A donor off centre in a square quantum well in a magnetic field

An electron between hard walls at z = 0 and 1.5 has H = ½(p + A)² − 1/r, with r measured from z = 0.375 on the axis, and A = (−y, x), in effective atomic units. In the continuum, enclose E, the lowest level with L_z = 0, measured from (2/9)π² + 1.

Bounds are rounded outwards (lower ones down, upper ones up), with the costs Δ rounded down, and θ and the lowest K up. Percentages come from the printed bounds, and the one after “at most” is rounded up.

With ρ the distance in the plane, 1/r ≤ 1/ρ, and dropping the diamagnetic term gives the two-dimensional level n = 1/2, E ≥ −2 − 1, the last term being B(L_z − 1)/2.

Subband n is sin(nπz/1.5). The next six subbands, 2, 3, 4, 5, 6 and 7, cost 3, 8, 15, 24, 35 and 48 times (2/9)π² more than the lowest, or at least Δ = 6.57, 17.5, 32.8, 52.6, 76.7 and 105. Hydrogen's ground state and the diamagnetic inequality give ⟨1/r⟩ ≤ √(2⟨K⟩) for the whole kinetic energy K. The ratio of that bound to K's excess over the threshold falls as K grows. So in the higher subbands it is greatest at their lowest K, about 9.78, where it's √19.56/6.57 ≤ θ = 0.68. So 0.32Δ is left after the attraction. Let V(ρ) be the elements of 1/r from the lowest subband, with V₁ the diagonal one. Keeping that subband alone, the planar well of depth V₁ bounds E from above. Completing a square with each higher subband's remaining cost gives the deeper well W = V₁ + ΣV²/(0.32Δ), which bounds it from below. The table shows three of the V. Its W sums five, unrounded, and charges the rest of the variance to the sixth Δ.
ρ | 1/ρ | V₁ | V to 2 | V to 3 | V to 4 | variance of 1/r | W | 0.65/ρ + 0.23 + 0.5ρ²
0.06 | 16.7 | 4.26 | 3.0 | 1.1 | −0.43 | 15 | 9.04 | 11.1
0.09 | 11.1 | 3.72 | 2.3 | 0.71 | −0.38 | 7.5 | 6.48 | 7.46
0.1 | 10.0 | 3.58 | 2.2 | 0.61 | −0.36 | 6.2 | 5.93 | 6.74
0.2 | 5.00 | 2.68 | 1.2 | 0.14 | −0.21 | 1.5 | 3.32 | 3.50
0.3 | 3.33 | 2.17 | 0.70 | 8.3e-4 | −0.12 | 0.51 | 2.40 | 2.44
0.4 | 2.50 | 1.83 | 0.45 | −0.038 | −0.066 | 0.21 | 1.93 | 1.94
0.6 | 1.67 | 1.38 | 0.22 | −0.043 | −0.021 | 0.050 | 1.40 | 1.49
0.8 | 1.25 | 1.11 | 0.12 | −0.032 | −0.0062 | 0.015 | 1.11 | 1.36
1 | 1.00 | 0.917 | 0.071 | −0.022 | −0.0015 | 0.0055 | 0.920 | 1.38
2 | 0.500 | 0.488 | 0.011 | −0.0044 | 5.2e-4 | 1.5e-4 | 0.488 | 2.56
The last column is proved to exceed W, so E ≥ −1 − 0.23 − 0.65²/(2·0.5²) ≥ −2.08. The mean squared separation along z is 2.25·(7/48 − 0.5/π²) ≈ 0.214, so far out V₁ ≈ 1/ρ − 0.107/ρ³.

Fine staircases put V₁'s level between −1.384 and −1.375, so E ≤ −1.375. All the V² add up to the variance of 1/r in the lowest subband, so W's sum can stop after a few terms, with the remainder charged to the next Δ:
terms | next Δ | lower | gap/binding | seconds
0 | 6.57 | −1.881 | 37% | 0.4
1 | 17.5 | −1.722 | 25% | 0.4
2 | 32.8 | −1.689 | 23% | 0.4
3 | 52.6 | −1.677 | 22% | 0.4
5 | 105 | −1.669 | 21% | 0.4
So one subband misses at most 22% of the binding energy, which is taken at the upper bound. The staircases' own error is 3.1% of the last gap.

The one-subband state has ⟨ρ⟩ ≈ 0.694 and ⟨V₁⟩ ≈ 1.51, and ⟨V²⟩/Δ is 0.46/6.57 ≈ 0.070 for 2, 0.040/17.5 ≈ 0.0023 for 3, 0.011/32.8 ≈ 3.4e-4 for 4, 0.053/52.6 ≈ 0.0010 for 5 and 0.048/76.7 ≈ 6.3e-4 for 6 (uncertified).

Moving the donor (at the centre only odd n couple):
its z | θ | lower | upper | gap/binding
0.75 | 0.37 | −1.7563 | −1.6811 | 4.5%
0.5625 | 0.68 | −1.854 | −1.590 | 17%
0.375 | 0.68 | −1.669 | −1.375 | 21%
0.1875 | 0.68 | −1.272 | −1.143 | 11%
0 | 0.68 | −1.0043 | −0.9603 | 4.6%
−0.375 | 0.68 | −0.7410 | −0.7267 | 2.0%